An acceptor in a spherical valence band without spin–orbit coupling

The Luttinger parameters are γ₁ = 1 and γ₂ = γ₃ = −0.2. With spin-1 matrices J, in effective atomic units, H = 0.1p² + 0.6(p·J)² − 1/r. Enclose E, the lowest level with total angular momentum F = 2 and odd parity, in the 3D continuum.

Bounds are rounded outwards (lower ones down, upper ones up), and each ε up to which W ≥ 0 is proved is rounded down. Gaps and percentages come from the printed numbers.

The bands' inverse masses are 1.4 and 0.2. The kinetic energy is ½p·Gp for a 9×9 matrix G, whose symmetric choice has eigenvalues −1, 0.8 (×5) and 2 (×3). The momenta commute, so 0.6iε_abc J_c can be added to G_ab for free, which makes them 0.2 (×6) and 2.6 (×3).

The kinetic energy is at least 0.1p², and the sector's lowest Coulomb level has n = 2, so E ≥ −1/(2·0.2·2²) ≥ −0.6250. From above, the trial function r e^(−λr) with nℓ = 2p has ⟨H⟩ = 0.46λ² − 0.5λ, and λ = 0.54 gives E ≤ −0.1358.

To prove E ≥ ε, show that H − ε has no negative eigenvalue. For a share t of the kinetic energy, write H − ε = [t(p² + λ²)/2 − 1/r] + W. The bracket is diagonal in the Sturmians, which are Coulomb functions with the common exponent λ and ⟨1/r⟩ = 1. Its entries are tλn − 1, with n = radial nodes + ℓ + 1, so only the first few are negative. W is a sum of squares ‖Xψ‖². Projecting each Xψ on a few Sturmians can only lower it, and leaves a finite matrix (Bazley–Fox).

Take t = 0.19, λ = 1.9 and ε = −0.343, so that W = ½p·(G − 0.19)p + 0.00005. Drop the last term, which is positive. Let c₁ to c₈ be ψ's coefficients on (nℓ) = 2p, 3p, 4p, 4f, 5p, 5f, 6p, 6f. The bracket is nonnegative on all others, and on these it gives
  −0.278c₁² + 0.083c₂² + 0.444c₃² + 0.444c₄² + 0.805c₅² + 0.805c₆² + 1.166c₇² + 1.166c₈².
Projected on n ≤ 5, the term in p·(G − t)p adds
  1.3623(c₁ + 0.45476c₂ − 0.11446c₃ − 1.1315c₄ − 0.20233c₅ − 0.50008c₆ − 0.10707c₇ − 0.21217c₈)²
  + 1.5769(c₂ + 0.44369c₃ + 0.077971c₄ − 0.44493c₅ − 1.0997c₆ − 0.23543c₇ − 0.46655c₈)²
  + 1.4595(c₃ + 0.17573c₄ + 0.0051520c₅ + 0.0013581c₆ − 0.53063c₇ − 1.0515c₈)²
  + 0.060815(c₄ + 0.23994c₆ − 0.053558c₈)²
  + 0.017685(c₅ + 0.26360c₆ + (2√7/7)c₇ + 0.55918c₈)²
  + 0.048089(c₆ + (√2/3)c₈)²
  + 0.0047500(c₇)²
  + 0.036113(c₈)².
The sum has the diagonal 1.08, 1.94, 2.23, 2.30, 1.19, 3.11, 1.69, 3.24. Eliminating c₈ down to c₁ gives the pivots 3.24, 1.37, 2.79, 0.917, 2.15, 0.990, 0.510, 0.0095. With no negative pivots, E ≥ −0.343.

Now every square is projected on n ≤ N + 1. The upper bound is Rayleigh–Ritz's on n ≤ N, with its own λ, and both are checked in interval arithmetic.
N | functions | λ | t | lower | upper | gap/binding | seconds, given λ
2 | 1 | 1.9 | 0.194 | −0.353 | −0.13 | 0.66 | 0.1
3 | 2 | 1.8 | 0.198 | −0.350 | −0.13 | 0.65 | 0.1
4 | 4 | 1.8 | 0.198 | −0.3383 | −0.3322 | 0.018 | 0.2
6 | 8 | 1.8 | 0.198 | −0.33700 | −0.33610 | 0.0027 | 0.2
8 | 12 | 1.8 | 0.198 | −0.33675 | −0.336526 | 6.7e-4 | 0.2
11 | 18 | 1.8 | 0.198 | −0.336654 | −0.336596 | 1.7e-4 | 0.2
15 | 26 | 1.8 | 0.198 | −0.3366273 | −0.3366167 | 3.1e-5 | 0.2
21 | 38 | 1.8 | 0.198 | −0.3366204 | −0.33661832 | 6.2e-6 | 0.2
29 | 54 | 1.8 | 0.198 | −0.33661889 | −0.336618433 | 1.4e-6 | 0.2
41 | 78 | 5 | 0.026 | −0.3366184579 | −0.3366184523 | 1.7e-8 | 0.5
The binding energy obeys 0.3366184523 ≤ −E ≤ 0.3366184579, and relative gaps use its lower end. The earlier lower bounds fall short of the best upper one by 86% (heaviest mass) and 1.9% (the worked projection).

At N = 15 and λ = 1.8, a small t leaves more Sturmians with tλn < 1, and a large t makes W ≥ 0 fail sooner:
t | 1/(tλ) | W ≥ 0 is proved up to ε = | lower
0.02 | 27.8 | −0.0324 | none found
0.05 | 11.1 | −0.0810 | −0.336694
0.1 | 5.56 | −0.1620 | −0.336660
0.19 | 2.92 | −0.3078 | −0.336630
0.198 | 2.81 | −0.3208 | −0.3366273

The best Ritz function's moments (uncertified), with the first trial's in brackets, are ⟨1/r⟩ ≈ 0.673 (0.270), ⟨r⟩ ≈ 1.95 (4.63) and ⟨p²⟩ ≈ 3.05 (0.292). The weights of ℓ = 1 and 3 are 0.5741 and 0.4259.

Other levels, bounded the same way:
sector | level | lower | upper | level − E ≥ | ≤
F = 1, even | 1 | −1.01231 | −1.01225 | −0.67570 | −0.67563
F = 3, even | 1 | −0.17342 | −0.17341 | 0.16319 | 0.16321

Varying a factor on γ₂ and γ₃:
factor | binding at least | at most
0.3 | 0.13341 | 0.13342
0.6 | 0.16078 | 0.16080
0.9 | 0.25242 | 0.25243
1 | 0.33661 | 0.33662